3-state Potts model on the Shastry–Sutherland lattice, with J₁, J₂, J₃, J₄ and J₅

The infinite Shastry–Sutherland lattice has sites (1,−2), (−2,−1), (2,1), (−1,2), repeated with periods (6,0) and (0,6), with metric R² = x² + y². Each site has one of 3 colours s, and H = Σ J δ(sᵢ, sⱼ), counting each pair once, with couplings labelled by symmetry class.

class | R² | example | pairs per site
1 | 8 | (4,−1) to (2,1) | 1/2
2 | 10 | (2,1) to (−1,2) | 2
3 | 20 | (−2,−1) to (2,1) | 1
4 | 32 | (1,−2) to (5,2) | 1/2
5 | 34 | (1,−2) to (−4,1) | 2

Bound the ground-state energy per site, E₀, for (J₁, J₂, J₃, J₄, J₅) = (2, 2, 1, 1, −1), (−3, −1, 3, 3, 1) and (10, −6, −1, −2, 2).

With spatial averages P = ⟨δ(sᵢ, sⱼ)⟩, the energy per site is E = (1/2)J₁P₁ + 2J₂P₂ + J₃P₃ + (1/2)J₄P₄ + 2J₅P₅. An inequality that holds in every state of a small cluster can be averaged over all the cluster's symmetry images. That makes it a linear constraint on these moments in any configuration, periodic or not. Below, a, b, c, … are the values on a cluster's sites, in order, and brackets give the classes of their pairs. Each step adds a constraint that the last optimum violates, and minimizes E again. The steps were picked from a wider search, with the final certificate known.

For (2, 2, 1, 1, −1), E = P₁ + 4P₂ + P₃ + (1/2)P₄ − 2P₅. Term by term, E ≥ −2 at the moments (P₁, P₂, P₃, P₄, P₅) = (0, 0, 0, 0, 1).
On the triangle a (4,−1), b (−1,2), c (1,4) [bc in class 1; ab, ac in 5], weights −1, 1, 1 give ⟨Σ N²⟩ = 3 + 2P₁ − 4P₅ ≥ 1, or L₁ = 1 + P₁ − 2P₅ ≥ 0. Here N is the total weight of the sites of one colour, and 3 integers with a given sum have the least Σ N² when as equal as possible. It was −1 at the last optimum; now linear programming gives E ≥ −1 at (0, 0, 0, 0, 1/2).
On the square a (1,−2), b (−2,−1), c (2,1), d (−1,2) [ab, ac, bd, cd in 2; ad, bc in 3], unit weights give ⟨Σ N²⟩ = 4 + 8P₂ + 4P₃ ≥ 4+1+1, or L₂ = −1 + 4P₂ + 2P₃ ≥ 0. It was −1; now E ≥ −1/2 at (0, 0, 1/2, 0, 1/2).
On the rhombus a (1,−2), b (4,−1), c (2,1), d (5,2) [bc in 1; ab, ac, bd, cd in 2; ad in 4], unit weights give ⟨Σ N²⟩ = 4 + 2P₁ + 8P₂ + 2P₄ ≥ 4+1+1, or L₃ = −1 + P₁ + 4P₂ + P₄ ≥ 0. It was −1, but (1, 0, 1/2, 0, 1) still reaches −1/2.
On a (4,−1), b (2,1), c (−1,2), d (1,4) [ab, cd in 1; bc, bd in 2; ac, ad in 5], weights −1, 1, 1, 1 give ⟨Σ N²⟩ = 4 + 4P₂ − 4P₅ ≥ 1+1, or L₄ = 1 + 2P₂ − 2P₅ ≥ 0. It was −1; now E ≥ −1/6 at (1/3, 1/6, 1/6, 0, 2/3).
The certificate is E + 1/6 = (2/3)L₁ + (1/2)L₂ + (1/3)L₃ + (1/3)L₄ + (1/6)P₄, in which no term is negative. From above, a search of periodic cells suggests colour 1 where y ≡ 1, 4, 11, 16, 23, 26 mod 27; colour 2 for 2, 7, 14, 17, 19, 22; otherwise colour 3 (36-site cell). Per cell 6 of 18, 12 of 72, 6 of 36, 0 of 18 and 48 of 72 pairs are alike, which matches the optimum, so E₀ = −1/6.
Relative to the ordering energy (a uniformly random configuration’s energy minus this one’s), 3/2 + 1/6 = 5/3, the gap went 110%, 50%, 20%, 20%, 0, and dropping one constraint reopens it to 20% (L₁), 20% (L₂), 20% (L₃) or 20% (L₄). For general couplings the multipliers are (J₁ − J₂ + J₃ − J₅)/3 on L₁, J₃/2 on L₂, (J₁ + 2J₂ − 2J₃ + 2J₅)/6 on L₃, (J₂ − J₁ − J₃ − 2J₅)/3 on L₄ and (2J₃ + 3J₄ − J₁ − 2J₂ − 2J₅)/6 on P₄. Varying J₄ alone, the proof holds for J₄ ≥ 2/3. Below 2/3 the structure is beaten by colour 1 where y ≡ 1, 5 mod 9; colour 2 for 4, 8; otherwise colour 3 (12-site cell), with moments (0, 0, 1/2, 1, 1/2).

For (−3, −1, 3, 3, 1), E = −(3/2)P₁ − 2P₂ + 3P₃ + (3/2)P₄ + 2P₅. With L₁ to L₄, E ≥ −7/2 at (1, 1, 0, 0, 0).
On (4,−1), (2,1), (−1,2) [ab in 1; bc in 2; ac in 5], weights 1, −1, 1 give ⟨Σ N²⟩ = 3 − 2P₁ − 2P₂ + 2P₅ ≥ 1, or L₅ = 1 − P₁ − P₂ + P₅ ≥ 0. It was −1; now E ≥ −2 at (0, 1, 0, 0, 0).
On (1,−2), (2,1), (5,2) [ab, bc in 2; ac in 4], weights 1, −1, 1 give ⟨Σ N²⟩ = 3 − 4P₂ + 2P₄ ≥ 1, or L₆ = 1 − 2P₂ + P₄ ≥ 0. It was −1; now E ≥ −7/4 at (1/2, 1/2, 0, 0, 0).
On a (1,−2), b (2,1), c (−1,2), d (5,2), e (1,4), with [ab] for δ(a, b), add these lines, whose means follow the arrows:
  −[ce] → −P₁
  −([bc] + [be]) − 2([ab] + [bd]) → −6P₂
  2([ac] + [de]) → 4P₃
  2[ad] → 2P₄
Over 3⁵ states the least sum is −3, so L₇ = 3 − P₁ − 6P₂ + 4P₃ + 2P₄ ≥ 0. It was −1/2; now E ≥ −17/10 at (3/5, 2/5, 0, 0, 0).
On a (1,−2), b (4,−1), c (2,1), d (−1,2), e (5,2), f (1,4), add:
  −3[bc] → −3P₁
  [ab] + [be] − ([ac] + [ce]) − 2([cd] + [cf]) → −4P₂
  2([ad] + [ef]) → 4P₃
  [ae] → P₄
  2([bd] + [bf]) → 4P₅
Over 3⁶ states the least sum is −3, so L₈ = 3 − 3P₁ − 4P₂ + 4P₃ + P₄ + 4P₅ ≥ 0. It was −2/5; now E ≥ −3/2 at (1, 1/3, 0, 0, 1/3).
The certificate is E + 3/2 = (1/2)L₈ + P₃ + P₄. Take colour 1 at (−2,−7), (−4,−5), (−1,−4), (1,−2), (4,−1), (2,1), (−7,2), (−5,4), (10,5), (8,7), (5,8), (7,10); colour 2 at (4,−7), (2,−5), (5,−4), (7,−2), (10,−1), (8,1), (−1,2), (1,4), (−2,5), (−4,7), (−7,8), (−5,10); otherwise colour 3, with periods (18,0), (0,18) (36-site cell). Per cell 18 of 18, 24 of 72, 0 of 36, 0 of 18 and 24 of 72 pairs are alike, which matches the optimum, so E₀ = −3/2.
Relative to the ordering energy, 1 + 3/2 = 5/2, the gap went 80%, 20%, 10%, 8.0%, 0, and dropping one constraint reopens it to 8.0% (L₈). For general couplings the multipliers are (4J₂ − 6J₁ − 14J₅)/3 on L₅, (−J₂ − J₅)/3 on L₇, (3J₁ − 2J₂ + 10J₅)/6 on L₈, (8J₂ + 3J₃ − 6J₁ − 16J₅)/3 on P₃ and (2J₂ + J₄ − J₁ − 2J₅)/2 on P₄. Varying J₄ alone, the proof holds for J₄ ≥ 1.

For (10, −6, −1, −2, 2), E = 5P₁ − 12P₂ − P₃ − P₄ + 4P₅. With L₁ to L₈, E ≥ −14 at (0, 1, 1, 1, 0).
On (2,1), (−1,2), (1,4) [bc in 1; ab, ac in 2], weights −1, 1, 1 give ⟨Σ N²⟩ = 3 + 2P₁ − 4P₂ ≥ 1, or L₉ = 1 + P₁ − 2P₂ ≥ 0. It was −1; now E ≥ −25/3 at (1/3, 2/3, 1, 1, 0).
On (−2,−1), (2,1), (1,4) [bc in 2; ab in 3; ac in 5], weights 1, −1, 1 give ⟨Σ N²⟩ = 3 − 2P₂ − 2P₃ + 2P₅ ≥ 1, or L₁₀ = 1 − P₂ − P₃ + P₅ ≥ 0. It was −2/3; now E ≥ −23/3 at (1/3, 2/3, 1/3, 1, 0).
On the sites of L₄, weights 1, −1, 1, 1 give ⟨Σ N²⟩ = 4 − 4P₂ + 4P₅ ≥ 1+1, or L₁₁ = 1 − 2P₂ + 2P₅ ≥ 0. It was −1/3; now E ≥ −15/2 at (0, 1/2, 1/2, 1, 0).
On a (1,−2), b (4,−1), c (−1,2), d (5,2), e (1,4) [ce in 1; ab, bd in 2; ac, de in 3; ad in 4; bc, be in 5; ae, cd in a further class 6, with R² = 36], weights 1, 2, 1, −2, 2 give ⟨Σ N²⟩ = 14 + 4P₁ − 4P₂ − 6P₃ − 4P₄ + 12P₅ ≥ 4+1+1, or L₁₂ = 4 + 2P₁ − 2P₂ − 3P₃ − 2P₄ + 6P₅ ≥ 0. It was −1/2; now E ≥ −59/8 at (1/8, 9/16, 1/2, 1, 1/16).
On a (−1,−4), b (1,−2), c (4,−1), d (−4,1), e (2,1), f (−1,2), g (1,4), add:
  3[fg] + 2[ce] − [ab] → 4P₁
  −2([df] + [ef]) − 4([bc] + [be] + [eg]) → −16P₂
  −2[bf] → −2P₃
  3([ac] + [ad] + [cg]) + 2([ae] + [bd] + [cf]) + [dg] → 16P₅
  [bg] − [af] → 0, in class 6
Over 3⁷ states the least sum is −8, so L₁₃ = 4 + 2P₁ − 8P₂ − P₃ + 8P₅ ≥ 0. It was −1/4; now E ≥ −80/11 at (1/11, 6/11, 6/11, 1, 1/11).
On a (2,−5), b (−1,−4), c (−5,−2), d (1,−2), e (−2,−1), f (4,−1), g (−4,1), k (2,1), l (−1,2), m (5,2), o (1,4), p (−2,5), add:
  [bd] + [eg] + [fk] + [lo] → 4P₁
  −([de] + [dk] + [el] + [kl]) − 2([be] + [df] + [gl] + [ko]) → −12P₂
  −([af] + [bc] + [gp] + [mo]) − 2([dl] + [ek]) → −8P₃
  −([ae] + [cl] + [dm] + [kp]) → −4P₄
  2([bk] + [dg] + [eo] + [fl]) + [bf] + [bg] + [fo] + [go] → 12P₅
Over 3¹² states the least sum is −12, so L₁₄ = 3 + P₁ − 3P₂ − 2P₃ − P₄ + 3P₅ ≥ 0. It was −4/11; now E ≥ −43/6 at (1/6, 7/12, 1/3, 1, 1/12).
The certificate is E + 43/6 = 4L₉ + (1/6)L₁₁ + (1/3)L₁₃ + (1/3)L₁₄ + (2/3)(1 − P₄). Take colour 1 at (1,−2), (2,1), (8,1), (5,2), (1,4), (−2,5), (4,5), (5,8); colour 2 at (−4,−5), (2,−5), (−1,−4), (−5,−2), (−8,−1), (−2,−1), (−1,2), (7,4); otherwise colour 3, with periods (12,12), (12,−12) (32-site cell). Per cell 4 of 16, 40 of 64, 12 of 32, 16 of 16 and 8 of 64 pairs are alike, and the moments are (1/4, 5/8, 3/8, 1, 1/8), so −43/6 ≤ E₀ ≤ −57/8. The gap, (1/3)·(1/8) = 1/24, comes from L₁₃ = 1/8. The search did not close it.
Relative to the ordering energy, −5/3 + 57/8 = 131/24, the gap went 126%, 22%, 9.9%, 6.9%, 4.6%, 2.7%, 0.76%, and dropping one constraint widens it to 70% (L₉), 1.1% (L₁₁), 2.3% (L₁₃) or 2.7% (L₁₄). The simpler choice of colour 1 where 3x + y ≡ 1, 3 mod 8; otherwise colour 2 (16-site cell) has moments (1/2, 3/4, 1/2, 1, 1/4), so the certificate's nonzero term is L₁₃ = 1/2, and it lies (1/3)·(1/2) = 1/6 above the lower bound.

The searches whose results were kept took 1 s.